10 repelling beads joined by 13 springs

Classical beads a to j move in three dimensions. Each of the springs ab, ad, bc, bi, bj, cd, ce, ef, eh, fg, fi, fj, gh has the energy r²/2, and each of the 45 pairs of beads adds 1/r, r being their distance. Springs can cross. Enclose the lowest energy E₀.

Bounds are rounded outwards (lower ones down, upper ones up), the best c down, and energies in other dimensions up. Gaps come from the printed bounds.

For any w > 0, 1/r ≥ m(w) − wr²/2 with m = (3/2)w^(1/3), and equality at w = 1/r³. Giving each pair a weight w leaves Σ m(w) plus a quadratic form in the positions, with the matrix Ω = L − L(w), where L is the springs' graph Laplacian and L(w) that of the weights. So Ω ⪰ 0 proves E₀ ≥ Σ m(w).

Equal weights. The degrees are 2, 4, 3, 2, 3, 4, 2, 2, 2, 2, and det(λ − L) = λ(λ − 2)²(λ² − 4λ + 2)(λ² − 8λ + 14)(λ³ − 10λ² + 28λ − 20). Its lowest nonzero root, 0.58579, must cover the eigenvalue 10w of L(w), so w = 0.05857 (rounded down) and E₀ ≥ 26.21.

Paths. There are 13, 18, 11, 3 pairs at graph distances D = 1, 2, 3, 4. Try w = c/D³. By Cauchy–Schwarz a pair's r² is at most D times the sum of r² along a shortest path, so it loads each spring there by c/D², shared equally among such paths. The loads, divided by c, are
ce: 1 + 4/4 + 5/9 + 2/16 = 2.6806
bc ef: 1 + 4/4 + (5/2)/9 + (1/2)/16 = 2.309
ab fg: 1 + 3/4 + (5/2)/9 + (3/2)/16 = 2.1215
bi bj fi fj: 1 + 3/4 + 2/9 + (1/2)/16 = 2.0035
cd eh: 1 + 2/4 + (7/2)/9 + (3/2)/16 = 1.9826
ad gh: 1 + 1/4 + (3/2)/9 + (1/2)/16 = 1.4479
Loads up to 1 keep Ω ⪰ 0, so c ≈ 0.3731. The unrounded c gives m ≈ 1.0798, 0.5399, 0.3599, 0.2700 and E₀ ≥ 28.52. Testing Ω directly allows c = 0.5272, for 32.01.

Free weights. E is convex in the Gram matrix of the beads, so its minimum in 9 dimensions is easy to find, and its unrounded distances give the best w, here rounded down.
pairs | D | r | w | m
ab fg | 1 | 1.357 | 0.4 | 1.10521
ad gh | 1 | 1.130 | 0.693 | 1.32740
bc ef | 1 | 1.356 | 0.401 | 1.10613
bi bj fi fj | 1 | 1.320 | 0.434 | 1.13568
cd eh | 1 | 1.296 | 0.459 | 1.15708
ce | 1 | 1.512 | 0.289 | 0.99172
ac eg | 2 | 1.748 | 0.187 | 0.85777
ai aj gi gj | 2 | 2.562 | 0.0594 | 0.58527
bd fh | 2 | 1.878 | 0.151 | 0.79876
be cf | 2 | 2.181 | 0.0963 | 0.68754
bf | 2 | 1.930 | 0.139 | 0.77702
ch de | 2 | 2.799 | 0.0456 | 0.53589
ci cj ei ej | 2 | 2.171 | 0.0977 | 0.69086
ij | 2 | 1.391 | 0.371 | 1.07783
ae cg | 3 | 3.140 | 0.0322 | 0.47721
af bg | 3 | 3.245 | 0.0292 | 0.46190
bh df | 3 | 3.374 | 0.026 | 0.44437
dh | 3 | 4.071 | 0.0148 | 0.36828
di dj hi hj | 3 | 3.017 | 0.0364 | 0.49712
ag | 4 | 4.502 | 0.0109 | 0.33258
ah dg | 4 | 4.428 | 0.0115 | 0.33858
Ω has the diagonal 0.517, 1.89, 1.295, 0.526, 1.295, 1.89, 0.517, 0.526, 0.374, 0.374, and exact elimination finds only the positive pivots 0.517, 1.19, 1.10, 0.09, 0.313, 1.51, 0.01, 0.0009, 0.002. So E₀ ≥ 33.778. Weights of 14 digits (<0.01 s) give 33.791007, and with the best of 150 descents in 3D,
33.791007 ≤ E₀ ≤ 33.791008.

Relative to the upper bound, the gap is 22% with equal weights, 16% with paths, 5.3% with the best c and under 0.0001% with free weights. The relaxed optimum spans 3 dimensions (numerically), with Σx² = 21.4, 6.37, 0.967 along its principal axes. The best energies found in 1D (47.9852) and in 2D (34.2497) obey the same bound.